Handy–Bessis bounds for the well 0.1 exp(2x) + 2 exp(−x) + 0.5 exp(−2x)

A particle on the whole line has H = p² + V, with V = 0.1 exp(2x) + 2 exp(−x) + 0.5 exp(−2x) and ħ = 2m = 1. Bound the lowest level, E₀.

Bounds, including derived ones, are rounded outwards (lower ones down, upper ones up). Widths and widening factors come from the printed numbers.

In z = eˣ the potential is 0.1z² + 2z⁻¹ + 0.5z⁻², and a prime is d/dx = z d/dz. The lowest state has no node, so μₜ = ∫zᵗψ dx are the moments of a positive measure. For a test function h, (H − E)h = R with
  R = −h″ + (0.1z² + 2z⁻¹ + 0.5z⁻² − E)h.
At E = E₀, ∫Rψ dx = 0. Taking h = zᵗ for any integer t gives
  0.1μₜ₊₂ − [t² + E]μₜ + 2μₜ₋₁ + 0.5μₜ₋₂ = 0
With μ₀ = 1, in terms of E, μ₁, μ₋₁ and μ₂,
  μ₋₂ = 2E − 4μ₋₁ − 0.2μ₂
  μ₋₃ = −8E − 0.2μ₁ + 18μ₋₁ + 2Eμ₋₁ + 0.8μ₂
  μ₃ = −20 + 10μ₁ + 10Eμ₁ − 5μ₋₁
  μ₋₄ = −0.2 + 48E + 4E² + 0.8μ₁ − 104μ₋₁ − 16Eμ₋₁ − 4.8μ₂ − 0.4Eμ₂

Their Hankel matrix must be positive, also when weighted by z. Where that fails, some h has R > 0, which the integral above forbids at E₀. At E = 2,
  h = z² − 40z + 450 − 250z⁻¹ + 50z⁻²
  h″ = 4z² − 40z − 250z⁻¹ + 200z⁻²
  R = 0.1z⁴ − 4z³ + 39z² + 97z − 974.5 + 1630z⁻¹ − 575z⁻² − 25z⁻³ + 25z⁻⁴
R is positive for z > 0, with minimum 7.8 at z ≈ 2.27. As h > 0 too, the local energy E + R/h exceeds E, and E₀ > 2 (Barta).
At E = 2.5,
  h = z⁴ − 120z³ + 5000z² − 73000z + 418600 − 372000z⁻¹ + 150000z⁻² − 27000z⁻³ + 2000z⁻⁴
  h″ = 16z⁴ − 1080z³ + 20000z² − 73000z − 372000z⁻¹ + 600000z⁻² − 243000z⁻³ + 32000z⁻⁴
  R = 0.1z⁶ − 12z⁵ + 481.5z⁴ − 5918z³ + 9120.5z² + 228240z − 1175000 + 2100000z⁻¹ − 1509500z⁻² + 424500z⁻³ − 16000z⁻⁴ − 9500z⁻⁵ + 1000z⁻⁶
R is positive for z > 0, with minimum 590 at z ≈ 2.22. Also h > 0, so E₀ > 2.5.
At E = 5,
  h = z³ − 50z² + 850z − 4700 + 3800z⁻¹ − 1000z⁻² + 100z⁻³
  h″ = 9z³ − 200z² + 850z + 3800z⁻¹ − 4000z⁻² + 900z⁻³
  R = 0.1z⁵ − 5z⁴ + 71z³ − 18z² − 4819.5z + 25075 − 31765z⁻¹ + 14250z⁻² − 1500z⁻³ − 300z⁻⁴ + 50z⁻⁵
R is positive for z > 0, with minimum 85 at z ≈ 0.678. Here h changes sign at z ≈ 0.536 and 8.75. Kept only where h < 0, so that hR < 0, the test function is a trial state of energy below E, so E₀ < 5.
The table has the best bounds found as more moments are used, each with an exactly checked h. Diagonalization guides the search for E. The interval's width is relative to the first excitation energy, E₁ − E₀ ≈ 3.13.

moments | matrix size | E₀ | width | seconds
z⁻² to z² | 3 | ≥ 1.4 | — | 0.03
z⁻³ to z³ | 4 | ≥ 1.4 | — | 0.04
z⁻⁴ to z⁴ | 5 | ≥ 2.2 | — | 0.04
z⁻⁵ to z⁵ | 6 | [2.2, 4.6] | 0.77 | 0.07
z⁻⁶ to z⁶ | 7 | [2.62, 4.6] | 0.63 | 0.08
z⁻⁷ to z⁷ | 8 | [2.62, 3.31] | 0.22 | 0.09
z⁻⁸ to z⁸ | 9 | [2.79, 3.30] | 0.16 | 0.07
z⁻¹⁰ to z¹⁰ | 11 | [2.86, 3.06] | 0.064 | 0.1
z⁻¹² to z¹² | 13 | [2.904, 2.983] | 0.025 | 0.1
z⁻¹⁴ to z¹⁴ | 15 | [2.922, 2.956] | 0.011 | 0.3
z⁻¹⁶ to z¹⁶ | 17 | [2.931, 2.946] | 0.0048 | 0.3

With moments from z⁻¹⁰ to z¹⁰: leaving out the matrix weighted by z widens the interval to [0.4, 20.1], by a factor of 99.

Let E* be the lowest level for V = 0.1 exp(2x) + exp(−x) + 0.5 exp(−2x). With test functions h,
  R = −h″ + (0.1z² + z⁻¹ + 0.5z⁻² − E)h
  0.1μₜ₊₂ − [t² + E]μₜ + μₜ₋₁ + 0.5μₜ₋₂ = 0
  μ₋₂ = 2E − 2μ₋₁ − 0.2μ₂
  μ₋₃ = −4E − 0.2μ₁ + 6μ₋₁ + 2Eμ₋₁ + 0.4μ₂
  μ₃ = −10 + 10μ₁ + 10Eμ₁ − 5μ₋₁
At E = 1.64,
  h = z² − 20z + 132 − 60z⁻¹ + 10z⁻²
  h″ = 4z² − 20z − 60z⁻¹ + 40z⁻²
  R = 0.1z⁴ − 2z³ + 7.56z² + 47.8z − 234.98 + 280.4z⁻¹ − 50.4z⁻² − 20z⁻³ + 5z⁻⁴
R is positive for z > 0, with minimum 1.8 at z ≈ 1.93. Also h > 0, so E* > 1.64.
At E = 4,
  h = z³ − 40z² + 580z − 2960 + 2270z⁻¹ − 550z⁻² + 50z⁻³
  h″ = 9z³ − 160z² + 580z + 2270z⁻¹ − 2200z⁻² + 450z⁻³
  R = 0.1z⁵ − 4z⁴ + 45z³ + 25z² − 2712.5z + 12345 − 14015z⁻¹ + 5190z⁻² − 65z⁻³ − 225z⁻⁴ + 25z⁻⁵
R is positive for z > 0, with minimum 45 at z ≈ 0.653. Here h changes sign at z ≈ 0.529 and 9.07, so E* < 4.
Moments from z⁻¹⁶ to z¹⁶ put E* in [2.3249, 2.3333], and E* − E₀ in [−0.6211, −0.5977].